An expectation value from energy bounds for a cosh-type well in four-dimensional hyperbolic space

(a) A particle in four-dimensional hyperbolic space of curvature −1 has H = −∇² + V with V = cosh⁴r (ħ²/2m = 1), where r is the distance from a fixed point. E₀ is its lowest energy. Enclose ⟨sech²r⟩₀, the average in the eigenstate of energy E₀.
(b) As in (a), with V = 4 cosh⁴r.

Bounds are rounded outwards (lower ones down, upper ones up). Gaps and percentages come from the rounded numbers as printed.

(a) The ground state has no node, so work among radial states. Here ∇²ψ = ψ″ + 3ψ′ coth r, with weight sinh³r. Put y = sech²r ∈ (0, 1], so that y′ = −2y tanh r, tanh²r = 1 − y and V = 1/y².

If H + λO ≥ e, then E₀ + λ⟨O⟩₀ ≥ e. With an upper bound on E₀, each sign of λ bounds ⟨O⟩₀ from one side. Here O = y. Take ψ = (1 − 2y/3)φ with φ = sech⁶r, so that ψ′/φ = (16y/3 − 6) tanh r. Averaging over the normalized φ², ⟨yⁿ⁺¹⟩/⟨yⁿ⟩ = (2n + 9)/(2n + 13), so ⟨1/y²⟩ = 99/35, ⟨1/y⟩ = 11/7, ⟨y⟩ = 9/13, ⟨y²⟩ = 33/65 and ⟨y³⟩ = 33/85. Then
  norm = ⟨1 − 4y/3 + 4y²/9⟩ = 1 − 12/13 + 44/195 = 59/195
  kinetic = ⟨36 − 100y + 832y²/9 − 256y³/9⟩ = 36 − 900/13 + 704/15 − 2816/255 = 8816/3315
  potential = ⟨1/y² − 4/(3y) + 4/9⟩ = 99/35 − 44/21 + 4/9 = 53/45
and E₀ ≤ (8816/3315 + 53/45)/(59/195) = 38161/3009 < 12.69. That decimal is used below.

For real W(r), integrating ‖ψ′ + Wψ‖² by parts gives H = A†A + U, with A = d/dr + W and U = V + div W − W², where div W = W′ + 3W coth r. As A†A ≥ 0, H ≥ inf U, and a number lies under U if the difference can be written with no negative term.

With λ = 10, V becomes 1/y² + 10y. For W = (1/y + 11/5 − 3y/2) tanh r,
  div W = 5/y + 28/5 + 7y/10 − 9y²/2 and W² = 1/y² + 17/(5y) − 64/25 − 211y/25 + 177y²/20 − 9y³/4
  U = 8/(5y) + 204/25 + 957y/50 − 267y²/20 + 9y³/4
  y(U − 89/5) = 8/5 − 241y/25 + 957y²/50 − 267y³/20 + 9y⁴/4 = (1 − y)[(y − 2/5)²(83/10 − 9y/4) + (y − 13/25)² + 1/625] ≥ 0
so H + 10O ≥ 89/5 = 17.8. Hence ⟨O⟩₀ ≥ (89/5 − 12.69)/10 = 511/1000 = 0.511.

With λ = −10, V becomes 1/y² − 10y. For W = (1/y + 17/6) tanh r,
  div W = 5/y + 15/2 + 17y/6 and W² = 1/y² + 14/(3y) + 85/36 − 289y/36
  U = 1/(3y) + 185/36 + 31y/36
  y(U − 1117/180) = 1/3 − 16y/15 + 31y²/36 = (64/75)(y − 5/8)² + 7y²/900 ≥ 0
so H − 10O ≥ 1117/180 > 6.205. Hence ⟨O⟩₀ ≤ (1117/180 − 12.69)/(−10) = 1459/2250 < 0.649.

So 0.511 ≤ ⟨sech²r⟩₀ ≤ 0.649, a gap of 78% of the observable's standard deviation (0.177). Numerically (uncertified) ⟨sech²r⟩₀ ≈ 0.5881. On the same scale the lower bound misses it by 44%, and the upper by 34%.

(b) Put y = sech²r ∈ (0, 1], so that y′ = −2y tanh r, tanh²r = 1 − y and V = 4/y².

Take ψ = (1 − 5y/6)φ with φ = (sech r)^(17/2), so that ψ′/φ = (35y/4 − 17/2) tanh r. Averaging over the normalized φ², ⟨yⁿ⁺¹⟩/⟨yⁿ⟩ = (n + 7)/(n + 9), so ⟨1/y²⟩ = 28/15, ⟨1/y⟩ = 4/3, ⟨y⟩ = 7/9, ⟨y²⟩ = 28/45 and ⟨y³⟩ = 28/55. Then
  norm = ⟨1 − 5y/3 + 25y²/36⟩ = 1 − 35/27 + 35/81 = 11/81
  kinetic = ⟨289/4 − 221y + 3605y²/16 − 1225y³/16⟩ = 289/4 − 1547/9 + 5047/36 − 1715/44 = 625/396
  potential = ⟨4/y² − 20/(3y) + 25/9⟩ = 112/15 − 80/9 + 25/9 = 61/45
and E₀ ≤ (625/396 + 61/45)/(11/81) = 52281/2420 < 21.61. That decimal is used below.

With λ = 18, V becomes 4/y² + 18y. For W = (2/y + 41/16 − 27y/16) tanh r,
  div W = 10/y + 91/16 + 7y/8 − 81y²/16 and W² = 4/y² + 25/(4y) − 2671/256 − 2167y/256 + 2943y²/256 − 729y³/256
  U = 15/(4y) + 4127/256 + 6999y/256 − 4239y²/256 + 729y³/256
  y(U − 10021/300) = 15/4 − 331819y/19200 + 6999y²/256 − 4239y³/256 + 729y⁴/256 = (y − 3/5)²[(1 − y)(1647/160 − 729y/256) + 577/7200] + (77/450)(y − 3/10)² ≥ 0
so H + 18O ≥ 10021/300 > 33.403. Hence ⟨O⟩₀ ≥ (10021/300 − 21.61)/18 = 1769/2700 > 0.655.

With λ = −18, V becomes 4/y² − 18y. For W = 6 tanh r,
  div W = 18 + 6y and W² = 36 − 36y
  U = 4/y² − 18 + 24y
  y²(U − 55/8) = 4 − 199y²/8 + 24y³ = (y − 2/3)²(1 + 24y) + (49/8)(y − 16/21)² ≥ 0
so H − 18O ≥ 55/8 = 6.875. Hence ⟨O⟩₀ ≤ (55/8 − 21.61)/(−18) = 2947/3600 < 0.819.

So 0.655 ≤ ⟨sech²r⟩₀ ≤ 0.819, a gap of 109% of the observable's standard deviation (0.150). Numerically (uncertified) ⟨sech²r⟩₀ ≈ 0.6943. On the same scale the lower bound misses it by 26%, and the upper by 83%.